Building a superpotential for a sum of inverse powers in two dimensions, one function at a time

In the continuum in two dimensions, H = −∇² + V(r) (ħ = 1, mass ½), with V(r) = −4/√r + 6/r. Bound the lowest level E with m = 0 and with |m| = 2 by factorizing H. Errors are relative to the binding energy.

Bounds are rounded outwards (lower ones down, upper ones up). Errors come from the printed numbers, unless stated otherwise.

For m = 0 and any φ(r), let A = d/dr − 1/(2r) + φ. On reduced radial functions H = A†A + L, where L = V + φ′ + φ/r − φ², so E ≥ inf L (Barta), as A†A ≥ 0. If the solution of Au = 0 has a finite norm and energy, it gives the upper bound ⟨L⟩. Maximizing inf L is a convex problem. Of 27 candidate terms, each step adds the one that does best and can be rounded and proved in interval arithmetic, with near ties going to the shorter formula. A few of the others, picked by rank, are compared with it, using unrounded and uncertified optima. The tables give each step's bounds, L at a few radii, and the time to round and prove the lower bound. Errors are measured from the middle of the node count's interval.

1. Alone, r e^(−0.04r²) leaves an error of 4.3%. Using r e^(−0.5r) instead would make it about the same, and using r/√(2500 + r²) instead would make it 1.1 times as large. With φ = −0.13r e^(−0.04r²), L = 6/r − 4/√r − 0.26e^(−0.04r²) + 0.0104r²e^(−0.04r²) − 0.0169r²e^(−0.08r²) ≥ −0.653, tightest at r ≈ 11.
2. Adding r/√(2500 + r²) removes 33% of the error. That gain would be 96% as large with r/(2500 + r²), 40% with 1/(50 + r) and 29% with 1/√r. With φ = −0.16r e^(−0.04r²) + 0.5r/√(2500 + r²), L = 6/r − 4/√r − 0.32e^(−0.04r²) + 0.0128r²e^(−0.04r²) + 1/√(2500 + r²) − 0.0256r²e^(−0.08r²) + 0.16r²e^(−0.04r²)/√(2500 + r²) − 0.25r²/(2500 + r²) − 0.5r²/(2500 + r²)^(3/2) ≥ −0.644, tightest at r ≈ 12. Here u = √r exp(−0.5√(2500 + r²) − 2e^(−0.04r²)).
3. Adding e^(−0.2r) removes 80% of the error. That gain would be 72% as large with r e^(−0.2r), 41% with a constant and 8.9% with 1/√r. With φ = −0.02r e^(−0.04r²) + 0.607r/√(2500 + r²) − 0.74e^(−0.2r), φ′ = 0.0008(2r² − 25)e^(−0.04r²) + 1517.5/(2500 + r²)^(3/2) + 0.148e^(−0.2r) and L ≥ −0.6296, tightest at r ≈ 6.0, 10 and 87.
4. Adding r/(25 + r²) removes 73% of the error. That gain would be 99% as large with r e^(−0.2r). With φ = 0.008r e^(−0.04r²) + 0.59r/√(2500 + r²) − 1.1e^(−0.2r) + 0.64r/(25 + r²), φ′ = 0.00032(25 − 2r²)e^(−0.04r²) + 1475/(2500 + r²)^(3/2) + 0.22e^(−0.2r) − 0.64(5 + r)(r − 5)/(25 + r²)² and L ≥ −0.62704, tightest at r ≈ 7.0 and 13.
5. Adding e^(−0.05r) removes 42% of the error. That gain would be 96% as large with 1/(2 + r). With φ = 0.012r e^(−0.04r²) + 0.58r/√(2500 + r²) − 1.195e^(−0.2r) + 1.7r/(25 + r²) − 0.12e^(−0.05r), φ′ = 0.00048(25 − 2r²)e^(−0.04r²) + 1450/(2500 + r²)^(3/2) + 0.239e^(−0.2r) − 1.7(5 + r)(r − 5)/(25 + r²)² + 0.006e^(−0.05r) and L ≥ −0.62664, tightest at r ≈ 7.3 and 14.

A validated node count gives −0.6260947 < E < −0.6260946.
step | lower | error | upper | error | L(4) | L(7.9) | L(11) | L(16) | L(20) | time
1 | −0.653 | 4.3% | u ∉ L² | – | −0.625 | −0.639 | −0.653 | −0.625 | −0.594 | 10 ms
2 | −0.644 | 2.9% | −0.6215 | 0.73% | −0.629 | −0.605 | −0.641 | −0.630 | −0.612 | 40 ms
3 | −0.6296 | 0.56% | −0.62551 | 0.093% | −0.6066 | −0.6288 | −0.6294 | −0.6228 | −0.6163 | 60 ms
4 | −0.62704 | 0.15% | −0.62598 | 0.018% | −0.6145 | −0.62687 | −0.62666 | −0.62639 | −0.62331 | 90 ms
5 | −0.62664 | 0.087% | −0.626066 | 0.0046% | −0.62655 | −0.62659 | −0.62630 | −0.62606 | −0.62323 | 0.1 s

Refitting without one term multiplies the final unrounded error by 2.2 (r e^(−0.04r²)), 8.4 (r/√(2500 + r²)), 14 (e^(−0.2r)), 2.3 (r/(25 + r²)) and 1.8 (e^(−0.05r)). At step 5 the dual optimum (uncertified), the lowest-energy distribution that these terms can't rule out, puts probabilities 0.019, 0.313, 0.661 and 0.007 at r ≈ 3.78, 7.59, 13.5 and 71.8. Its ⟨r⟩ ≈ 11.9 and ⟨V⟩ ≈ −0.644 compare with the true 11.7 and −0.644.

For |m| = 2, L = V + φ′ + 5φ/r − φ².

1. Alone, r e^(−0.0004r²) leaves an error of 0.71%. Using r/(2500 + r²) instead would make it 1.1 times as large, and using r e^(−0.02r) instead would make it 1.5 times as large. With φ = 0.017r e^(−0.0004r²), L = 6/r − 4/√r + 0.102e^(−0.0004r²) − 0.0000136r²e^(−0.0004r²) − 0.000289r²e^(−0.0008r²) ≥ −0.5974, tightest at r ≈ 12.
2. Adding e^(−0.2r) removes 50% of the error. That gain would be 39% as large with r e^(−0.01r²). With φ = 0.01693r e^(−0.0004r²) − 0.2e^(−0.2r), L = 6/r − 4/√r + 0.10158e^(−0.0004r²) − 0.000013544r²e^(−0.0004r²) − 0.0002866249r²e^(−0.0008r²) − e^(−0.2r)/r + 0.04e^(−0.2r) + 0.006772r e^(−0.0004r(500 + r)) − 0.04e^(−0.4r) ≥ −0.5953, tightest at r ≈ 10 and 25.
3. Adding r e^(−0.2r) removes 95% of the error. That gain would be 98% as large with r/(25 + r²). With φ = 0.01647r e^(−0.0004r²) − 0.5e^(−0.2r) + 0.0264r e^(−0.2r), φ′ = 0.000013176(1250 − r²)e^(−0.0004r²) + 0.1e^(−0.2r) + 0.00528(5 − r)e^(−0.2r) and L ≥ −0.593301, tightest at r ≈ 5.9, 12 and 21.

A validated node count gives −0.5932053 < E < −0.5932052.
step | lower | error | upper | error | L(6) | L(9.9) | L(14) | L(18) | L(30) | time
1 | −0.5974 | 0.71% | u ∉ L² | – | −0.5430 | −0.5946 | −0.5971 | −0.5960 | −0.5943 | 10 ms
2 | −0.5953 | 0.35% | u ∉ L² | – | −0.5731 | −0.5951 | −0.5938 | −0.5933 | −0.5931 | 30 ms
3 | −0.593301 | 0.016% | u ∉ L² | – | −0.593294 | −0.593185 | −0.593267 | −0.593217 | −0.58892 | 50 ms

At step 3 the dual optimum (uncertified), the lowest-energy distribution that these terms can't rule out, puts probabilities 0.055, 0.703 and 0.242 at r ≈ 6.04, 12.2 and 21.4. Its ⟨r⟩ ≈ 14.1 and ⟨V⟩ ≈ −0.636 compare with the true 14.1 and −0.636.